Random springs in a harmonic hyperkagome lattice: the zero-point energy

Atoms of mass 1 on the infinite hyperkagome lattice (corner-sharing triangles in three dimensions) have one displacement x each. A site has 4 neighbours. A bond costs ½K(x_i − x_j)², with K = 1. Independently, with probability 1/2, each bond has its stiffness multiplied by 1/4.
Bound the quantum ground-state energy per atom, e, with ħ = 1.

Bounds and ranges, including those in percent, are rounded outwards (lower ends down, upper ends up). Gaps and other percentages come from the printed bounds.

Let ξ = 1 or 1/4 be the factor on a bond's stiffness, so that ξ_k = ⟨ξᵏ⟩ = 5/8, 17/32, 65/128, 257/512, 1025/2048. With D the force-constant matrix in mass-weighted coordinates, e = ½ tr √D per atom. This is 0.95431 to 0.95437 if every ξ = 1, and 0.47715 to 0.47719 if every ξ = 1/4. It is jointly concave in the ξ's and, as a trace norm, jointly convex in their square roots. By Jensen's inequality, the uniform crystal with ξ = 5/8 gives e ≤ 0.7545, and that with ξ = 9/16 = ⟨√ξ⟩² gives e ≥ 0.7157. The latter is also the energy of two pure domains, up to rounding.

At most μ₀ = 1 mode per atom can have ω > 0. The moments μ_k = tr Dᵏ per atom are sums over closed walks on the springs. Staying on one has the weight K(1/m_i + 1/m_j), and stepping to another at the same atom ±K/m. Using one bond j times brings a factor ξ_j:
μ₁ = 4ξ₁ = 5/2
μ₂ = 8ξ₂ + 12ξ₁² = 143/16
μ₃ = 16ξ₃ + 72ξ₁ξ₂ + 20ξ₁³ = 4725/128
μ₄ = 32ξ₄ + 192ξ₁ξ₃ + 108ξ₂² + 280ξ₁²ξ₂ − 8ξ₁⁴ = 84155/512
μ₅ = 64ξ₅ + 480ξ₁ξ₄ + 600ξ₂ξ₃ + 1000ξ₁²ξ₃ + 1100ξ₁ξ₂² + 320ξ₁³ξ₂ − 120ξ₁⁵ = 3141375/4096

Now 2e sums ω over the modes, and μ_k sums ω²ᵏ. By Hölder's inequality, e ≤ ½√(μ₀μ₁) ≤ 0.7906 and e ≥ ½√(μ₁³/μ₂) ≥ 0.6611. Polynomials that are nonnegative for ω ≥ 0 and have no odd power beyond ω, summed over the modes, do better:
(ω − 1)²(ω − 2)²(ω² + 6ω + 11) = ω⁶ − 12ω⁴ + 75ω² − 108ω + 44 ≥ 0, so 216e ≤ 44μ₀ + 75μ₁ − 12μ₂ + μ₃, or e ≤ 0.7462.
ω(ω − 1.5)²(ω − 2)²(244ω³ + 1708ω² + 4309ω + 4116) = 244ω⁸ − 3194ω⁶ + 16155.25ω⁴ − 47655ω² + 37044ω ≥ 0, so 74088e ≥ 47655μ₁ − 16155.25μ₂ + 3194μ₃ − 244μ₄, or e ≥ 0.7092.

Such polynomials with n double roots need the moments up to μ_2n, and the best roots are Gauss nodes. The moments are exact, from an expansion in the fluctuations of ξ with the listed number of terms.
n | μ_2n/μ_(2n−1) | terms | e ≥ | e ≤ | gap/upper bound | seconds from n − 1 to n
2 | 4.45 | 95 | 0.713 | 0.746 | 4.4% | 0.003
3 | 4.82 | 627 | 0.7271 | 0.7396 | 1.7% | 0.005
4 | 5.03 | 3908 | 0.7322 | 0.7379 | 0.77% | 0.02
5 | 5.18 | 23706 | 0.73451 | 0.73731 | 0.38% | 0.1
6 | 5.28 | 142540 | 0.73558 | 0.73709 | 0.20% | 1
7 | 5.36 | 850736 | 0.73608 | 0.73699 | 0.12% | 6
In all, 0.73608 ≤ e ≤ 0.73699.

The random mixture lies 2.8% to 3.0% above two pure domains. At other probabilities, with n = 6:
probability | μ₁ | μ₂ | e ≥ | e ≤ | excess over domains
0.1 | 3.7 | 17.5175 | 0.91331 | 0.91411 | 0.73% to 0.83%
0.25 | 3.25 | 14.046875 | 0.84975 | 0.85075 | 1.7% to 1.9%
0.75 | 1.75 | 4.671875 | 0.61066 | 0.61271 | 2.3% to 2.8%
0.9 | 1.3 | 2.5175 | 0.53082 | 0.53282 | 1.1% to 1.6%